6 to 20 fermions held together by springs and a Gaussian core in one dimension

N identical fermions move in the one-dimensional continuum at zero total momentum, with H = Σpᵢ²/2m + Σv(rᵢⱼ) over all pairs and v(r) = r² + 2 exp(−(r/0.5)²). Units are ħ = m = 1. They have three spin states. Bound the bottom E of the spectrum when these hold 2 + 2 + 2, 5 + 4 + 4 or 7 + 7 + 6 particles.

Bounds are rounded outwards (lower ones down, upper ones up), with each boson energy in the summary rounded up. Gaps come from the printed numbers.

Pairs. At zero total momentum H is the sum over pairs of ap² + v with a = 2/N (Hall–Post), so an even pair is above that operator's lowest even level, and an odd pair above its lowest odd one. Even pairs outnumber odd ones by at most Σ(column − row) over the Young diagram whose columns are the spin populations.
Stars. H is also half the sum, over each choice of a central particle, of the others moving independently around it in ap² + v with a = 1/(N − 1) (Lévy-Leblond). They must fill its levels by Pauli's rule. Let Fₙ be the sum of the lowest n, and F′ₙ the same for particles that must vanish at the centre, which see each odd level twice. A spin state with n particles then contributes [(N − n)Fₙ + nF′ₙ₋₁]/2.
Upper bounds come from determinants of oscillator orbitals, the lowest being exp(−r²/2s). With Q quanta, their internal kinetic energy is (Q + (1/2)(N − 1))/2s, and their potential energy is a sum of Talmi integrals Iₖ, the means of v in the densities r²ᵏ exp(−r²/2s). As v is convex in r², any tangent α + λr² lies below it, and that solvable problem bounds E from the same side (envelope theory).

N = 2 + 2 + 2. At a = 1/3 the even and odd levels are at least 1.491 and 2.016. The diagram gives 3, so at least 6 of the 15 pairs are odd, and E ≥ 9 × 1.491 + 6 × 2.016 ≥ 25.51. At a = 1/5 the lowest states are at or above 1.396, 1.692 and 2.753, so E ≥ 6 F₂ + 3 F′₁ = 6 × 3.088 + 3 × 1.692 ≥ 23.60. The determinant has Q = 3 and ⟨H⟩ = 2.75/s + (33/4)I₀ + (9/2)I₁ + (9/4)I₂. At s = 0.368, I₀, I₁, … ≈ 1.375, 1.359, 1.905, so ⟨H⟩ ≈ 7.47 + 21.75 and E ≤ 29.22. The tangent at r = 0.887 has α ≈ 0.3565 and λ ≈ 0.6562, so E ≥ 15α + 5.5√(12λ) ≥ 20.78.

N = 5 + 4 + 4. At a = 2/13 the even and odd levels are at least 1.352 and 1.562. The diagram gives −10, so at least 44 of the 78 pairs are odd, and E ≥ 34 × 1.352 + 44 × 1.562 ≥ 114.6. At a = 1/12 the lowest states are at or above 1.254, 1.333, 2.099, 2.428, 3.015 and 3.514, so E ≥ 4 F₅ + 2.5 F′₄ + 9 F₄ + 4 F′₃ = 4 × 10.129 + 2.5 × 7.522 + 9 × 7.114 + 4 × 5.094 ≥ 143.7. The determinant has Q = 22 and ⟨H⟩ = 14/s + ⟨V⟩. At s = 0.23, ⟨H⟩ ≈ 60.9 + 127.3 and E ≤ 188.2. The tangent at r = 0.998 has α ≈ 0.1855 and λ ≈ 0.8511, so E ≥ 78α + 28√(26λ) ≥ 146.1.

N = 7 + 7 + 6. At a = 1/10 the even and odd levels are at least 1.283 and 1.391. The diagram gives −38, so at least 114 of the 190 pairs are odd, and E ≥ 76 × 1.283 + 114 × 1.391 ≥ 256.0. At a = 1/19 the lowest states are at or above 1.181, 1.212, 1.882, 2.067, 2.550, 2.911, 3.350 and 3.771, so E ≥ 13 F₇ + 7 F′₆ + 7 F₆ + 3 F′₅ = 13 × 15.153 + 7 × 12.380 + 7 × 11.803 + 3 × 9.469 ≥ 394.6. The determinant has Q = 57 and ⟨H⟩ = 33.25/s + ⟨V⟩. At s = 0.179, ⟨H⟩ ≈ 185.8 + 338.6 and E ≤ 524.4. The tangent at r = 1.08 has α ≈ 0.1067 and λ ≈ 0.9247, so E ≥ 190α + 66.5√(40λ) ≥ 424.7.

Summary. The first bound puts every pair in the even level. The gap is between the best lower bound and the upper one, relative to the trial state's kinetic energy.
N | no Pauli rule | parity | stars | envelope | upper bound | gap
2 + 2 + 2 | 22.36 | 25.51 | 23.60 | 20.78 | 29.22 | 50% (parity)
5 + 4 + 4 | 105.4 | 114.6 | 143.7 | 146.1 | 188.2 | 69% (envelope)
7 + 7 + 6 | 243.7 | 256.0 | 394.6 | 424.7 | 524.4 | 54% (envelope)
Subtracting the energy of a Gaussian state of as many bosons proves that antisymmetry costs at least 25.51 − 23.42 = 2.09 for N = 6, 146.1 − 114.6 = 31.5 for N = 13 and 424.7 − 273.1 = 151.6 for N = 20.